Bounds from concavity in the ionic Hubbard model on the rectangular lattice at n = 1

Spin-½ electrons move on an infinite two-dimensional lattice with sites A and B in each cell. Each cell's bonds, with the far end's cell offset in brackets, are of two types:
  α (chains): A–B, B–A(1,1), with t = 1
  β (between chains): B–A(1,0), B–A(0,1), with t = 0.7
Each site has four bonds.

  H = −Σ_bonds t T_ij + Σ_sites [(U/2) q_i² + ε q_i],

with T_ij = Σ_σ (c†_iσ c_jσ + h.c.) and q_i = n_i − 1. Here U = 6; ε = −0.5 on A; ε = 0.5 on B. There is n = 1 electron per site, and e is the ground-state energy per site. What do energy bounds at other values of U prove about w = ⟨∂H/∂U⟩ per site, in any ground state at U = 6?

Bounds on e and w are rounded outwards (lower ones down, upper ones up). Gaps come from the printed numbers.

Here w = 0.25⟨q_i² on A⟩ + 0.25⟨q_i² on B⟩, averaged over equivalent terms. The ground state at U = 6 is a trial state at any other U, so e(U) ≤ e(6) + (U − 6)w. A lower bound at a larger U therefore limits w from below, and one at a smaller U from above.

Lower bounds come from Anderson's argument. In a symmetry-averaged state equivalent terms have equal means, so one cell of H − μ Σ q_i has the same mean as any cluster operator h with the same total coefficient for each type of term. That mean is at least the lowest level of h over all particle numbers. The coefficients are optimized on the sites A00 B00 A01 A11, and then on A00 B00 A01 B01 A10 B10 A11 B11, there with T_ij and S_i·S_j allowed on further pairs (S_i the spin at i), in 17 s a point. Sites are named by position, so B10 is site B of cell (1,0). Upper bounds are from mean-field states or strips in matrix-product states of bond dimension up to 64. The gap between the two is given relative to the energy that the upper bound gains over uncorrelated sites, filled at random so as to minimize just the on-site terms. These have energy 0.

At U = 6, with sites numbered from 1 as listed, the coefficients on four sites, at μ = 0.79, round to
  h = −2(T_12 + T_24)/2 − 1.4 T_23 + 1.05(q_1² + q_4²)/2 + 1.95 q_3² + 3 q_2² − 0.78(q_1 + q_4)/2 − 0.51 q_3 − 0.29 q_2.
With 0, 1, 2, … electrons the lowest levels are about 7.58, 2.88, −0.23, −1.35, −2.128, −2.126, −1.83, 0.42, 4.42. The proved minimum gives e ≥ −2.1285/2 ≥ −1.065.

At U = 12, the coefficients on four sites, at μ = 1, round to
  h = −2(T_12 + T_24)/2 − 1.4 T_23 + 2.17(q_1² + q_4²)/2 + 3.83 q_3² + 6 q_2² − (q_1 + q_4)/2 − 0.5 q_3 − 0.5 q_2.
The levels are about 14.00, 6.53, 1.97, 0.16, −1.257, −0.84, −0.03, 3.53, 10.00. The proved minimum gives e ≥ −1.2566/2 ≥ −0.629.

The table's other lower bounds, including all those on 8 sites, come from separate certificates that are not shown. Unless stated otherwise, what follows uses the better lower bound in each row.
U | lower bound, 4 sites | lower bound, 8 sites | upper bound | gap
0 | −2.052 | −1.798 | – | –
1.5 | −1.725 | −1.428 | – | –
3 | −1.462 | −1.124 | −0.790 | 42%
4.5 | −1.244 | −0.884 | – | –
6 | −1.065 | −0.704 | −0.469 | 50%
9 | −0.802 | −0.478 | – | –
12 | −0.629 | −0.355 | −0.258 | 38%
18 | −0.430 | −0.231 | – | –
24 | −0.324 | −0.171 | – | –

The chords from U = 6 are:
  to 0: w ≤ (−0.469 + 1.798)/6 ≤ 0.222
  to 1.5: w ≤ (−0.469 + 1.428)/4.5 ≤ 0.214
  to 3: w ≤ (−0.469 + 1.124)/3 ≤ 0.219
  to 4.5: w ≤ (−0.469 + 0.884)/1.5 ≤ 0.277
  to 9: w ≥ (−0.478 + 0.469)/3 ≥ −0.003
  to 12: w ≥ (−0.355 + 0.469)/6 ≥ 0.019
  to 18: w ≥ (−0.231 + 0.469)/12 ≥ 0.019
  to 24: w ≥ (−0.171 + 0.469)/18 ≥ 0.016
So 0.019 ≤ w ≤ 0.214, from U = 18 and 1.5. The trial state has 0.060 (uncertified). With four sites the range is 0.008 to 0.264. The short chord to 9 is not the best, and over so small a step the gap 0.235 amounts to 0.078 in w.

At U = 3 the best chords go to 9 and 0: w ≥ (−0.478 + 0.790)/6 ≥ 0.052 and w ≤ (−0.790 + 1.798)/3 ≤ 0.336, against 0.172 in the trial state.
At U = 12 the best chords go to 24 and 9: w ≥ (−0.171 + 0.258)/12 ≥ 0.007 and w ≤ (−0.258 + 0.478)/3 ≤ 0.074, against 0.020 in the trial state.
These two ranges overlap, so they do not prove that w changes at all. Concavity also fills in the table: e(7.5) is at least the average of −0.704 and −0.478, so at least −0.591, and at most −0.469 + 1.5 × (0.214) ≤ −0.148.